Γ₈⊗t₂ Jahn–Teller model: third level of a sector

An electronic quartet is coupled to three degenerate vibrations aᵢ through Hermitian 4×4 matrices with ΓᵢΓₖ + ΓₖΓᵢ = 2δᵢₖ. Their number of quanta, N = Σaᵢ†aᵢ, has no cut-off, and in units of one quantum
H = N + 0.4ΣᵢΓᵢ(aᵢ + aᵢ†).
Enclose the third-lowest eigenvalue E among the states that H connects to a state with no quanta.

Bounds are rounded outwards (lower ones down, upper ones up). Gaps come from the printed numbers.

With A = ΣΓᵢaᵢ, anticommutation gives AA† + A†A = 2N + 3. So repeated A† generates a chain from N = 0, along which A†A takes the values 0, 3, 2, 5, 4, …. In this chain d(n) = ⟨n|H|n⟩ and β(n) = ⟨n−1|H|n⟩², counting sites from 0.
d(2j) = 2j, β(2j) = 0.16(2j).
d(2j+1) = 2j + 1, β(2j+1) = 0.16(2j+3).
Thus d = 0, 1, 2, 3, 4, 5, 6, 7, … and β = 0, 0.48, 0.32, 0.8, 0.64, 1.12, 0.96, 1.44, ….

For any weight q > 0, a link can lower the energy by at most qψ(n)² + (β/q)ψ(n−1)², by a completed square. So H ≥ diag R, with R(n) = d(n) − q(n) − β(n+1)/q(n+1) and q(0) = 0. For the tail, q(2j) = 0.4(2j) and q(2j+1) = 0.4(2j+3) give
R(2j) = 2j − 0.4(2j) − 0.4 = 1.2j − 0.4,
R(2j+1) = 2j + 1 − 0.4(2j+3) − 0.4 = 1.2j − 0.6.
Beyond site 6, R(n) ≥ R(7) = 3 ≥ x = 1.76, so there the pivots of H − x, eliminated inwards by p(n) = d(n) − x − β(n+1)/p(n+1), are at least q(n). From q(7) = 3.6, rounding down:
p(6): 4.24 − 1.44/3.6 → 3.84
p(5): 3.24 − 0.96/3.84 → 2.99
p(4): 2.24 − 1.12/2.99 → 1.865
p(3): 1.24 − 0.64/1.865 → 0.896
p(2): 0.24 − 0.8/0.896 → −0.653
p(1): −0.76 + 0.32/0.653 → −0.27
p(0): −1.76 + 0.48/0.27 → 0.017
With two negative pivots, Sylvester's law of inertia allows at most two levels below x, so E ≥ 1.76.

Cutting the chain after site 6 can only raise each level (Ritz). At x = 1.763, rounding up:
p(6): 4.237 → 4.237
p(5): 3.237 − 0.96/4.237 → 3.011
p(4): 2.237 − 1.12/3.011 → 1.866
p(3): 1.237 − 0.64/1.866 → 0.895
p(2): 0.237 − 0.8/0.895 → −0.656
p(1): −0.763 + 0.32/0.656 → −0.275
p(0): −1.763 + 0.48/0.275 → −0.017
Three are negative, so E < 1.763.

Likewise, with more digits and enough sites to converge, for levels 1 to 4:
level | uncoupled | lower | upper
1 | 0 | −0.3877 | −0.3876
2 | 1 | 0.9616 | 0.9617
3 | 2 | 1.7613 | 1.7614
4 | 3 | 2.8740 | 2.8741
Levels 2 and 3 stay at least 0.799 apart.

Levels 2 to 4 have the mean spacing D ≈ 0.956. Each row is a separate certificate, whose pivots keep more digits than the worked ones.
last site kept | lower (pivots) | upper (chain cut there) | gap/D | time
2 | 0.60 (tail) | 2.30 | 1.8 | 4 ms
3 | 1.74 | 1.85 | 0.12 | 3 ms
4 | 1.760 | 1.777 | 0.018 | 3 ms
6 | 1.76126 | 1.76142 | 1.7e-4 | 3 ms
7 | 1.7613094 | 1.7613180 | 9.0e-6 | 4 ms
9 | 1.761313599 | 1.761313611 | 1.3e-8 | 3 ms
(tail): set by the least R further out.

The uncertified eigenvector's largest weights are 36% on site 1, 27% on site 2 and 27% on site 3, with ⟨N⟩ ≈ 1.92.